Rydberg blockade on an 11-site fragment of the face-centred cubic lattice, at detuning Δ = 6

Among 11 atoms, the blockaded pairs are 1–4, 1–6, 2–4, 2–5, 2–6, 2–7, 3–5, 3–7, 4–6, 4–8, 5–7, 5–9, 6–10, 7–11, 8–10, 9–11. No such pair may be doubly excited. In units of half the Rabi frequency, H = −Σ σˣᵢ − Δk on the allowed configurations, where k counts excited atoms and Δ = 6. Bound the lowest energy E₀.

Bounds, including those on Hψ/ψ, ⟨k⟩ and the cliques' levels, are rounded outwards (lower ones down, upper ones up). Widths come from the printed bounds.

Keeping the blockade only inside the cliques {1}, {2,4,6}, {3,5,7}, {8,10}, {9,11} enlarges the space, which can only lower the energy. Each clique is then a superatom whose drive grows as √size, with lowest level −(6 + √(36 + 4×3))/2 > −6.465, −(6 + √(36 + 4×2))/2 > −6.317 and −(6 + √(36 + 4×1))/2 > −6.163, so E₀ ≥ −2×6.465 − 2×6.317 − 6.163 = −31.727.

Off-diagonal elements are ≤ 0, so E₀ ≥ min Hψ/ψ for any ψ > 0 (Barta). The N(k) configurations with k excitations leave at most F(k) atoms free to be excited. Take ψ = 2.8ᵏ. Then Hψ/ψ (last column) is lowest for an excited set that leaves the most free:
k | N | such a set | its free atoms | F | −k/2.8 − 6k − 2.8F ≥
0 | 1 | {} | {1…11} | 11 | −30.8
1 | 11 | {1} | {2,3,5,7…11} | 8 | −28.76
2 | 39 | {1,8} | {2,3,5,7,9,11} | 6 | −29.52
3 | 53 | {1,2,3} | {8,9,10,11} | 4 | −30.28
4 | 28 | {1,2,3,8} | {9,11} | 2 | −31.03
5 | 4 | {1,2,3,8,9} | {} | 0 | −31.79
So this ψ gives E₀ ≥ −31.79. From above, ψ = 8.1ᵏ weights the rows by N×65.61ᵏ, mostly k = 4 (9.6%) and k = 5 (90.1%). The unrounded weights give ⟨k⟩ ≥ 4.898, so E₀ ≤ −(6 + 2/8.1)⟨k⟩ ≤ −30.59.

Now let ψ be any function of k. Barta gives E₀ ≥ −31.59 if every ratio r(k) = ψ(k+1)/ψ(k) has F(k)r(k) ≤ 31.59 − 6k − k/r(k−1). Rounding each down:
  r(0) = 31.59/11 → 2.871
  r(1) = (31.59 − 6 − 1/2.871)/8 → 3.155
  r(2) = (31.59 − 12 − 2/3.155)/6 → 3.159
  r(3) = (31.59 − 18 − 3/3.159)/4 → 3.16
  r(4) = (31.59 − 24 − 4/3.16)/2 → 3.162
and finally 31.59 − 30 − 5/3.162 ≈ 0.0087 ≥ 0. This is a tridiagonal eigenproblem with squared off-diagonals (k+1)F(k) = 11, 16, 18, 16, 10. Rayleigh's upper bound replaces F(k) by its mean (k+1)N(k+1)/N(k), giving 11, 2²×39/11 ≈ 14.2, 3²×53/39 ≈ 12.2, 4²×28/53 ≈ 8.45, 5²×4/28 ≈ 3.57.

Or each excited atom brings its own factor:
atoms | neighbours | factor | true occupation ≈
1, 3 | 1: {4,6} | 5.76 | 0.97
8, 9, 10, 11 | 8: {4,10} | 3.16 | 0.48
2 | 2: {4,5,6,7} | 5.76 | 0.97
4, 5, 6, 7 | 4: {1,2,6,8} | 0.31 | <0.0001
Of the 136 configurations, none is worse than the first of these three:
  {1,2,3} excited, {8,9,10,11} free: −18 − 3/5.76 − 4×3.16 ≥ −31.161
  none excited, all free: −3×5.76 − 4×0.31 − 4×3.16 ≥ −31.160
  {1,2,3,8} excited, {9,11} free: −24 − 3/5.76 − 1/3.16 − 2×3.16 ≥ −31.158
So E₀ ≥ −31.161, against −31.79 with one factor.

Barta's and Rayleigh's bounds, each optimized separately, with parameters counted after symmetry and widths relative to the 1.120296 that driving provably gains below −30:
  ψ(k), from the two tridiagonal eigenvalues (5 parameters): [−31.5832, −30.6056], 87%
  a factor per excited atom (4 parameters): [−31.1537, −31.1202], 3.0%
  × a function of k (8 parameters): [−31.1238, −31.1202], 0.32%
  × a factor per free atom (11 parameters): [−31.120329, −31.120296], 0.0029%
  × second-neighbour pair factors (14 parameters): [−31.120310, −31.120296], 0.0012%
  eigenvector (all 136 configurations): [−31.120297, −31.120296]

Eigenvectors also give E₀ ≥ −29.9152 at Δ = 5.75 and −32.3287 at 6.25. By concavity in Δ, the ground state's ⟨k⟩ lies between 4(31.120296 − 29.9152) = 4.820384 and 4(32.3287 − 31.120296) = 4.833616. So a measurement finds one of the 4 maximum independent sets with probability ≥ ⟨k⟩ − 4 ≥ 0.820384 (numerically 0.84).